Closed-walk bounds for the Γ-matrix Kitaev model on the kagome lattice with centred triangles, K = (1, 1)

Eight-level systems, each with seven anticommuting Hermitian matrices Γ that square to 1, sit on the infinite kagome lattice with centred triangles. Its 2D cell has five sites (A1 to A3, B1, B2), and A2(0,1) is A2 shifted by (0,1) cells. Each cell's twelve bonds form two symmetry classes:
class 1, K₁ = 1: A1–A2, A1–A2(0,1), A1–A3, A1–A3(−1,1), A2–A3, A2–A3(−1,0) (making a connected net)
class 2, K₂ = 1: A1–B1, A1–B2(0,1), A2–B1, A2–B2, A3–B1, A3–B2(1,0) (spokes, making a connected net)
A site uses a different Γ for each of its bonds in H = Σ K ΓᵢΓⱼ. Bound the ground-state energy per site, e, without assuming a flux sector.

Bounds are rounded outwards (lower ones down, upper ones up), and any percentage after “over” down. Gaps come from the printed bounds.

Kitaev's mapping turns H into free Majorana fermions with conserved bond signs uᵢⱼ = −uⱼᵢ = ±1. For the best signs, e = −⟨|ε|⟩/2, averaged over the eigenvalues ε of Mᵢⱼ = iKuᵢⱼ. Row sums show |ε| ≤ 6. The moments μₙ = ⟨εⁿ⟩ count closed walks, and odd loops cancel against their reverses. Let w₁, w₂ be the mean product of iu around these loops, from −1 (π flux) to 1:
w₁: A1–A2–A3–B1, six squares a cell
w₂: A1–A3–A2(1,0)–A1(1,0)–A3(0,1)–A2(0,1), one hexagon a cell
With ΣK² = 6 at A1 and 3 at B1,
  μ₂ = 24/5
  μ₄ = 228/5 + (48/5)w₁
  μ₆ = 2592/5 + 216w₁ + (12/5)w₂
  μ₈ = 32028/5 + (19392/5)w₁ + 96w₂ + (2016/5)v
where −1 ≤ v ≤ 1 averages the 99 further loops a cell that 8 steps can trace.

Cauchy–Schwarz gives e ≥ −√μ₂/2 ≥ −1.0955. An even polynomial that touches t = |ε| from above at 1 and 3 uses more:
  171 + 235t² − 23t⁴ + t⁶ − 384t = (t − 1)²(t − 3)²(19 + 8t + t²) ≥ 0.
Averaging gives 384⟨|ε|⟩ ≤ 3843/5 − (24/5)w₁ + (12/5)w₂, which is at most 3879/5, at w₁ = −1 and w₂ = 1. So e ≥ −1293/1280 > −1.0102.

For a trial sector, take u = 1 along each bond as listed, but −1 on A1–A3(−1,1), A2–A3, A3–B1, A1(0,1)–A3(0,1) and A1(0,1)–A3(−1,2), repeated by (1,0) and (1,−2). Then w₁ = −1 and w₂ = 1, and this sector has μ₄ = 36 and μ₆ = 1524/5. Hölder's inequality gives e ≤ −√(μ₂³/μ₄)/2 ≤ −0.8763, and polynomials under |ε| of degree 8 and 60 give −0.9336 and −0.9826. An uncertified band sum is −0.9827.

Any even polynomial above |ε| on [0, 6] bounds e from below once every loop is given its worst flux. A linear program picks one of each degree, and Sturm's theorem checks it. The last two columns describe the uncertified optimum, and like the gap they use the loop relations.
degree | loop types | e ≥ | with loop relations | relative gap to −0.9826 | touches at t | w₁, w₂
2 | 0 | −1.0955 | −1.0955 | 11% | 2.2 | –
4 | 1 | −1.0727 | −1.0727 | 9.2% | 2.1, 6.0 | −1
6 | 2 | −1.0067 | −1.0067 | 2.5% | 1.2, 3.0 | −1, 1
8 | 16 | −1.0067 | −1.0037 | 2.1% | 1.2, 2.9, 6.0 | −1, 1
10 | 101 | −1.0067 | −0.9902 | 0.77% | 0.9, 2.6, 3.4 | −0.94, 0.94
The 1463 loop relations at degree 10 are among the linear inequalities that follow when two loops' signs fix that of a third.

The best lower bound is the table's entry for degree 10 with loop relations, from a separate polynomial that isn't printed. So −0.9902 ≤ e ≤ −0.9826. At degree 10 with the loop relations, w₁ ≥ −0.55 would force e ≥ −0.9824, so over 77% of those squares have π flux. The 0.0076 between the bounds is too wide for this energy argument to fix the sign of w₂.